Young-diagram inequalities for an SU(4) strip with two sites, one pentagon and one hexagon per cell

For each n ∈ ℤ, the sites aₙ and bₙ have four states (colours), P swaps two sites, and

H = Σₙ [P(aₙ, bₙ) + P(bₙ, aₙ₊₁) + P(aₙ, aₙ₊₂)].

Bound the ground-state energy per cell, e, in exact rationals.

Bounds are rounded outwards (lower ones down, upper ones up). The gap and percentages come from the printed bounds.

Averaged over n, let x = ⟨P(aₙ, bₙ) + P(bₙ, aₙ₊₁)⟩/2 and y = ⟨P(aₙ, aₙ₊₂)⟩, so that e = 2x + y. A block here is two groups of sites, with one coupling inside each and one between them. The sum P(A) of all swaps in a group equals Σ(column − row) over the boxes of its Young diagram, which has at most four rows and is written by row lengths. The swaps across are P(A; B) = P(A ∪ B) − P(A) − P(B), and α⊗β → γ gives the diagrams of A, B and A ∪ B. A block's lowest level, averaged over its images under the lattice's symmetries, is a linear inequality on the means, and a linear program combines these.

Single bonds give x ≥ −1 and y ≥ −1, so e ≥ −2 − 1 = −3. Such blocks of three or four gain nothing in x and y alone.

Blocks of five sites:
- P(a₁, b₂, b₃, a₅; a₃) is least for [211]⊗[1] → [2111], at −5 + 2 = −3, so x + y ≥ −3/2 (the last optimum had −2).
Then e = x + (x + y) ≥ −1 − 3/2 = −5/2 = −2.5. An optimal point is x = −1, y = −1/2. Such blocks of six gain nothing in x and y alone.

Bring in the uncoupled p = ⟨P(aₙ, aₙ₊₁)⟩, which must cancel in the end:
- P(a₁, a₂, b₂, b₃, a₅; a₃) is least for [221]⊗[1] → [2211], at −5 + 2 = −3, tied with [311]⊗[1] → [3111], so 2x + 2y + p ≥ −3.
- 2P(a₁, a₂; b₁) − P(a₁, a₂) is least for [11]⊗[1] → [111], at 2(−3 + 1) − (−1) = −3, tied with [2]⊗[1] → [21], so 4x − p ≥ −3.
Then e = (1/2)(x + y) + (1/4)(2x + 2y + p) + (1/4)(4x − p) ≥ −3/4 − 3/4 − 3/4 = −9/4 = −2.25. An optimal point is x = −3/4, y = −3/4, p = 0.

All two-group blocks of up to six among nine consecutive sites (ordered a₁, b₁, a₂, …), with 12 unknowns, give e ≥ −2.2013 from 10 inequalities, a separate certificate that is not printed. The uncoupled p was picked with hindsight, by trying subsets of the means in this program's certificate.

From above, take products of antisymmetrized blocks. A swap is −1 inside one, and between blocks its mean is the chance of equal colours. Periods of 1, 2, 3 and 4 cells were searched.
- Single sites, repeated every three cells: give colour 1 to a₁, b₂, colour 2 to b₁, a₃ and colour 3 to a₂, b₃. Then x = 0 and y = 0, so e ≤ 0.
- Pairs, repeated every four cells: antisymmetrize a₁b₁ in colours {1, 2}, a₂b₂ in colours {3, 4}, a₃b₃ in colours {3, 4} and a₄b₄ in colours {1, 2}. Then x = (−4×1 + 2×0 + 2×1/2)/8 = −3/8 and y = 0, so e ≤ −3/4 = −0.75.
- Up to four sites, repeated every two cells: antisymmetrize a₁b₁a₂b₂ in a singlet. Then x = (−3×1 + 1/4)/4 = −11/16 and y = 1/4, so e ≤ −9/8 = −1.125.

Numerically, weighted clusters of 8 sites certify e ≥ −2.155 (1 s), and a matrix-product state of bond dimension 32 certifies e ≤ −1.606 (6 s). The gap between the rational bounds −2.2013 (from all two-group blocks) and −9/8 is 1.08, about 46% of the best upper bound's depth below the infinite-temperature energy of 0.75.

The matrix-product state has x = −0.679, y = −0.248 and p = 0.147 (uncertified).

With coupling J on the y bonds, e = 2x + Jy. Leaving out the uncoupled pairs, the inequalities above give:

J | optimal x, y | e ≥
0 to 2 | −1, −1/2 | −2 − (1/2)J
2 to 4 | −1/2, −1 | −1 − J